Certified correlations of the spin-(½, 1, ½) Heisenberg ladder with decorated rungs

Each cell n ∈ ℤ has spins aₙ, bₙ and cₙ of lengths ½, 1 and ½ (ħ = 1), and

H = Σₙ [aₙ·aₙ₊₁ + cₙ·cₙ₊₁ + 2 (aₙ·bₙ + bₙ·cₙ)].

Bound the mean of O = cₙ·aₙ₊₁, averaged over n, in every ground state, and then other correlations.

Bounds are rounded outwards (lower ones down, upper ones up). Widths come from the printed bounds.

The spectrum of O runs from −0.75 to 0.25. A matrix-product state of bond dimension χ = 48 has energy at most U = −4.1028 per cell. A ground state of H is a trial state for H + tΣₙO, so if that operator's energy is at least L(t), then t⟨O⟩ ≥ L(t) − U.

For t = 2, that operator is the sum of the translates of

K = a₂·a₃ + c₁·c₂ + 2 a₂·b₂ + 2 b₂·c₂ + c₁·a₂ + c₂·a₃.

The sectors of K begin at −4 for total spin 0, −2 − √7 ≈ −4.646 for 1, −1.732 for 2 and 3 for 3. So ⟨O⟩ ≥ (−4.646 + 4.1028)/2 ≥ −0.272.

For t = −1, take

K = a₂·a₃ + c₁·c₂ + 2 a₂·b₂ + 2 b₂·c₂ − 0.5 c₁·a₂ − 0.5 c₂·a₃.

For total spin 0, with c₁ + a₂ and c₁ + a₂ + b₂ of lengths (1, 0), (0, 1) or (1, 1), the matrix is [[−7/4, 1/2, √2], [1/2, −7/4, √2], [√2, √2, −11/4]]. The sectors of K begin at −(8 + √73)/4 ≈ −4.136001 for total spin 0, −4.123 for 1, −1.887 for 2 and 2.25 for 3. So ⟨O⟩ ≤ (−4.137 + 4.1028)/(−1) ≤ 0.035.

Averaged over translations, any state's density matrix on the consecutive sites b₁, c₁, a₂, b₂, c₂, a₃, b₃, c₃, a₄ (written b₁…a₄) has equal marginals on its first and last six spins. Minimizing the energy over all such matrices, at round values of t picked with hindsight from the optimization below, gives:

t | L(t) | ⟨O⟩
−1 | −4.067 | ≤ −0.035
−0.5 | −4.080 | ≤ −0.045
−0.2 | −4.0963 | ≤ −0.032
0.2 | −4.1304 | ≥ −0.138
0.5 | −4.165 | ≥ −0.125
1 | −4.240 | ≥ −0.138

With t optimized for each side, and shown rounded, the interval closes as follows. Each row rests on separate certificates, which are not printed. Widths are fractions of the operator's spectral range.

best cluster tried of each length, by L(0) | L(0) | best t (lower, upper) | ⟨O⟩ | width | time
c₁…a₃ | −4.221 | 1.78, −0.91 | −0.271 to 0.029 | 30% | 0.06 s
a₁…c₂ | −4.221 | 1.78, −1.5 | −0.271 to 0.036 | 31% | 0.1 s
b₁…b₃ | −4.134 | 0.867, −0.87 | −0.165 to −0.022 | 14% | 0.2 s
a₁…b₃ | −4.119 | 0.59, −0.585 | −0.144 to −0.041 | 10% | 0.4 s
b₁…a₄ | −4.1117 | 0.45, −0.468 | −0.125 to −0.047 | 7.8% | 1 s

Without any U, b₁…a₄ allows −0.75 to 0.25; with U = −2.49999 (χ = 1), −0.586 to 0.25; with U = −4.005 (χ = 2), −0.221 to 0.046; with U = −4.05 (χ = 4), −0.189 to 0.015.

The same method bounds other means. The last two columns, from the density matrix that gives L(0) and from the trial state, are uncertified.

operator | spectral range | proved on b₁…a₄ | width | at L(0) | trial state
aₙ·aₙ₊₁ | 1 | −0.163 to −0.075 | 8.8% | −0.119 | −0.106
aₙ·bₙ | 1.5 | −0.989 to −0.940 | 3.3% | −0.969 | −0.973
cₙ·aₙ₊₁ | 1 | −0.125 to −0.047 | 7.8% | −0.085 | −0.074
aₙ·cₙ | 1 | 0.237 to 0.25 | 1.3% | 0.246 | 0.246
bₙ·aₙ₊₁ | 1.5 | 0.129 to 0.249 | 8.0% | 0.191 | 0.169
bₙ·bₙ₊₁ | 3 | −0.547 to −0.291 | 8.5% | −0.418 | −0.366
cₙ·aₙ₊₂ | 1 | 0.001 to 0.104 | 10% | 0.068 | 0.021
bₙ·aₙ₊₂ | 1.5 | −0.224 to −0.001 | 15% | −0.144 | −0.045
aₙ·aₙ₊₂ | 1 | 0.003 to 0.114 | 11% | 0.074 | 0.023

These averages over n have consequences. The spins aₙ and bₙ are entangled for at least some n, as −0.94 < −0.5, the limit for separable states.